Entropy of a four-state model with anisotropic exclusions on the square lattice

Each site of the infinite square lattice is in one of the states a, b, c, d. Neighbours along x may not form the pairs bd, cc, cd or dd, and neighbours along y may not form the pairs aa, ac, ad, bc or cc, in either order. All allowed configurations have weight 1. Bound κ = lim Z^(1/N), where Z sums these weights on a rectangle of N sites with free boundaries. The entropy per site is ln κ.

Bounds are rounded outwards (lower ones down, upper ones up), and the gaps between them come from the printed numbers.

Let λₙ and μₙ be the growth factors of Z per row on an open strip and on a cylinder, with rows of n sites along x. Building Z column by column instead uses a matrix S that is symmetric, because the weights are mirror symmetric. Rayleigh's principle for S, with half of a strip as trial vector, gives κ^(n−m) ≥ λₙ/λₘ for odd m < n, and tr Sⁿ gives κⁿ ≤ μₙ for even n (Calkin–Wilf).

Each growth factor is the top eigenvalue of a transfer matrix T. Rows equivalent under spatial symmetry form one class. Entry (i, j) sums the weights of all rows of class j that can follow one of class i. Rows that are forbidden, or that nothing can follow, are left out.

Strip of 1, on a, b, c, d: T = [0 1 0 0; 1 1 0 1; 0 0 0 1; 0 1 1 1] has the characteristic factor x² − 2x − 1, so λ₁ = 1 + √2 ≈ 2.4142.
Strip of 2, on aa, ab, ad, bb, bc: T = [0 0 0 1 0; 0 1 0 1 0; 0 0 0 1 1; 1 2 2 1 0; 0 0 1 0 0] has the characteristic factor x⁴ − x³ − 6x² − x + 1, so λ₂ ≈ 3.0437. Closing it changes nothing, so μ₂ = λ₂.
Strip of 3, on aaa, aab, aad, aba, abb, abc, ada, bab, bad, bbb, bbc, bcb, cbc, dad: T = [0 0 0 0 0 0 0 0 0 1 0 0 0 0; 0 0 0 0 1 0 0 0 0 1 0 0 0 0; 0 0 0 0 0 0 0 0 0 1 1 0 0 0; 0 0 0 0 0 0 0 1 0 1 0 0 0 0; 0 1 0 0 1 0 0 1 1 1 0 0 0 0; 0 0 0 0 0 0 0 0 1 0 0 0 0 0; 0 0 0 0 0 0 0 0 0 1 0 1 0 0; 0 0 0 1 2 0 0 0 0 1 0 0 0 0; 0 0 0 0 1 1 0 0 0 1 1 0 0 0; 1 2 2 1 2 0 1 1 2 1 0 0 0 1; 0 0 1 0 0 0 0 0 1 0 0 0 0 1; 0 0 0 0 0 0 1 0 0 0 0 0 0 0; 0 0 0 0 0 0 0 0 0 0 0 0 0 1; 0 0 0 0 0 0 0 0 0 1 2 0 1 0] maps (44, 66, 51, 64, 113, 15, 46, 101, 76, 225, 37, 9, 12, 61) to (225, 338, 262, 326, 581, 76, 234, 515, 390, 1153, 188, 46, 61, 311), so 76/15 ≤ λ₃ ≤ 581/113. Numerically, λ₃ ≈ 5.1231.
Cylinder of 3, on aaa, aab, aad, abb, bbb, bbc: T = [0 0 0 0 1 0; 0 0 0 1 1 0; 0 0 0 0 1 1; 0 1 0 2 1 0; 1 3 3 3 1 0; 0 0 1 0 0 0] has the characteristic factor x⁴ − 5x³ + x² + 5x + 1, so μ₃ ≈ 4.5238.
Cylinder of 4, on aaaa, aaab, aaad, aabb, abab, abad, abbb, abcb, adad, bbbb, bbbc, bcbc: T = [0 0 0 0 0 0 0 0 0 1 0 0; 0 0 0 0 0 0 1 0 0 1 0 0; 0 0 0 0 0 0 0 0 0 1 1 0; 0 0 0 1 0 0 2 0 0 1 0 0; 0 0 0 0 1 0 2 0 0 1 0 0; 0 0 0 0 0 0 1 1 0 1 1 0; 0 1 0 2 1 1 3 0 0 1 0 0; 0 0 0 0 0 1 0 0 0 0 0 0; 0 0 0 0 0 0 0 0 0 1 2 1; 1 4 4 4 2 4 4 0 2 1 0 0; 0 0 1 0 0 1 0 0 1 0 0 0; 0 0 0 0 0 0 0 0 1 0 0 0] maps (33, 50, 35, 77, 77, 53, 127, 7, 38, 248, 17, 5) to (248, 375, 265, 579, 579, 399, 963, 53, 287, 1879, 126, 38), so 126/17 ≤ μ₄ ≤ 38/5. Numerically, μ₄ ≈ 7.5596.

Each eigenvalue lies between a Rayleigh quotient and the largest ratio (Tv)ᵢ/vᵢ of a positive vector (Collatz–Wielandt), and what follows uses those enclosures unrounded, or the exact values. The table takes the best m, and gives the least gap so far in ln κ over the entropy, Δ ≈ 0.503 per site. The time at n = 5 includes finding μ₅.
n | m | κ ≥ | κ ≤ | gap/Δ | time
2 | 1 | 1.2607 | 1.7447 | 65% | <0.01 s
3 | 1 | 1.4567 | – | 36% | <0.01 s
4 | 3 | 1.6421 | 1.6582 | 1.9% | <0.01 s
5 | 3 | 1.6489 | – | 1.1% | 0.01 s
6 | 5 | 1.65357 | 1.65442 | 0.10% | 0.04 s
7 | 5 | 1.65389 | – | 0.064% | 0.04 s
8 | 7 | 1.654106 | 1.654157 | 0.0061% | 1 s
9 | 7 | 1.654120 | – | 0.0044% | 2 s

Parity matters here: λ₃/λ₂ = 1.683 exceeds κ and μ₃^(1/3) = 1.65387 is below κ. Strips and cylinders with rows along y give 1.641 ≤ κ ≤ 1.657 up to n = 6.

Altogether 1.654120 ≤ κ ≤ 1.654157, so 0.503269 ≤ ln κ ≤ 0.503292. With activities exp(∓0.02) for state a, μ₈ gives κ ≤ 1.645065 and κ ≤ 1.663352. By convexity, with κ ≥ 1.654120, its share ρ of the sites obeys 0.2744 ≤ ρ ≤ 0.2783.